Temple's bound with a proved gap for a 16-site piece of the square lattice in the Hubbard model

The sites, with one orbital each, lie on a square grid:

     1   2   3
 4   5   6   7   8
 9  10  11  12  13
    14  15  16

The 23 nearest-neighbour bonds are 1–2–3, 4–5–6–7–8, 9–10–11–12–13, 14–15–16, 1–5, 2–6, 3–7, 4–9, 5–10, 6–11, 7–12, 8–13, 10–14, 11–15 and 12–16. The Hamiltonian is H = −t Σ hᵢⱼ + Σ εᵢnᵢ + U Σ nᵢ↑nᵢ↓, where hᵢⱼ = Σσ (c†ᵢσ cⱼσ + h.c.) hops along a bond. Here t = 1 and U = 2, so energies are in units of t. The site energy εᵢ is −1 on sites 6 and 11, and 0 elsewhere.

With five electrons and total spin 3/2, this finite lattice model has 24,752 multiplets, with energies E₀ ≤ E₁ ≤ …. We bound E₀ from both sides, using only products of the Hamiltonian with vectors.

Bounds are rounded outwards: lower ones (including Temple's ρ) down, and upper ones (the mean energies) up. Differences and percentages come from the printed numbers.

Temple's inequality says that a state with mean energy m and variance σ² gives E₀ ≥ m − σ²/(ρ − m), provided that m < ρ ≤ E₁. It follows from ⟨(H − E₀)(H − ρ)⟩ ≥ 0. A Ritz value for E₁ is an upper bound, so it can't serve as ρ. But the repulsion is positive, so no level Eⱼ falls as U grows, and at U = 0 all are known. The one-electron levels are −3.5956, −2.2690, −2.2470, −1.4731, −1, −0.8019, −0.5550, −0.3536, 0.0957, 0.3142, 0.5550, 0.8019, 1.3337, 1.9730, 2.2470 and 2.9747. Listing their occupations from the lowest up, the free quartets begin:

level | occupations | energy
E₀ | 2111 | −13.1803
E₁ | 21101 | −12.7072
E₂ | 211001 | −12.5091
E₃ | 2110001 | −12.2622
E₄ | 21100001 | −12.0608
E₅ | 21011 | −11.9333

The free E₁ gives ρ = −12.708, but at U = 2 the best trial state has m = −12.651621, which is above it. So start from E₃ ≥ −12.263 and raise U in steps, with the start and the steps planned from the numerical low spectrum up to the final U. Eⱼ ≥ x means that at most j levels lie below x, so finding i of them in a window under x leaves at most j − i below the window, there and at all larger U. Residuals verify each value to 10⁻⁴ (0.2 s in all, without the planning).

U | known | eigenvalues found below that | conclusion
0.8 | E₃ ≥ −12.263 | −12.2771 | E₂ ≥ −12.278
1.4 | E₂ ≥ −12.278 | −12.2817 | E₁ ≥ −12.282

So ρ = −12.282 is valid at U = 2, whereas such a chain from E₂ is estimated to end near −12.52. The trial states are Lanczos vectors grown from the free ground quartet, which has Σ⟨nᵢ↑nᵢ↓⟩ = 4×0.002 + 2×0.011 + 4×0.003 + 4×0.023 + 2×0.103 = 0.340, and so m ≈ −13.1803 + 2×0.340. The tridiagonal matrix begins with −12.50, −5.14, −5.13, −5.07, −4.91 on its diagonal and 0.95, 2.88, 3.28, 3.50 beside it. Lehmann's bound is Temple's for the vector of the same Krylov space that makes it highest. Widths are shares of the 0.152 that m gains in all.

Lanczos steps | m ≥ E₀ | σ² | ρ − m | Temple | width | Lehmann | width
0 | −12.500 | 0.898 | 0.218 | −16.7 | 2763% | −16.7 | 2763%
1 | −12.620 | 0.131 | 0.338 | −13.01 | 257% | −12.96 | 224%
2 | −12.640 | 0.0339 | 0.358 | −12.735 | 63% | −12.713 | 48%
3 | −12.646 | 0.0119 | 0.364 | −12.679 | 22% | −12.669 | 15%
4 | −12.6484 | 0.00478 | 0.3664 | −12.662 | 8.9% | −12.6563 | 5.2%
6 | −12.6503 | 0.00385 | 0.3683 | −12.661 | 7.0% | −12.6528 | 1.6%
8 | −12.65135 | 0.00107 | 0.36935 | −12.6543 | 1.9% | −12.65210 | 0.49%
10 | −12.65156 | 0.000292 | 0.36956 | −12.65236 | 0.53% | −12.65182 | 0.17%
12 | −12.651616 | 0.000038 | 0.369616 | −12.65172 | 0.068% | −12.651670 | 0.036%
15 | −12.651621 | 0.0000013 | 0.369621 | −12.651625 | 0.0026% | −12.651624 | 0.0020%

Taking E₀ ≈ −12.651621, after one step the upper bound is off by 0.032 and Temple's by 0.36. The inequality allows the admixed states to sit at ρ, 0.370 above E₀, while their typical excitation energy σ²/(m − E₀) is 0.131/0.032 ≈ 4.1. The numerical E₁ ≈ −12.142 in place of ρ would narrow Temple's last bracket by a factor of 1.38. Temple's last bound is −12.651625, and Lehmann's best gives −12.651624 ≤ E₀ ≤ −12.651621. This quartet is nondegenerate, with the next at least 0.369621 higher.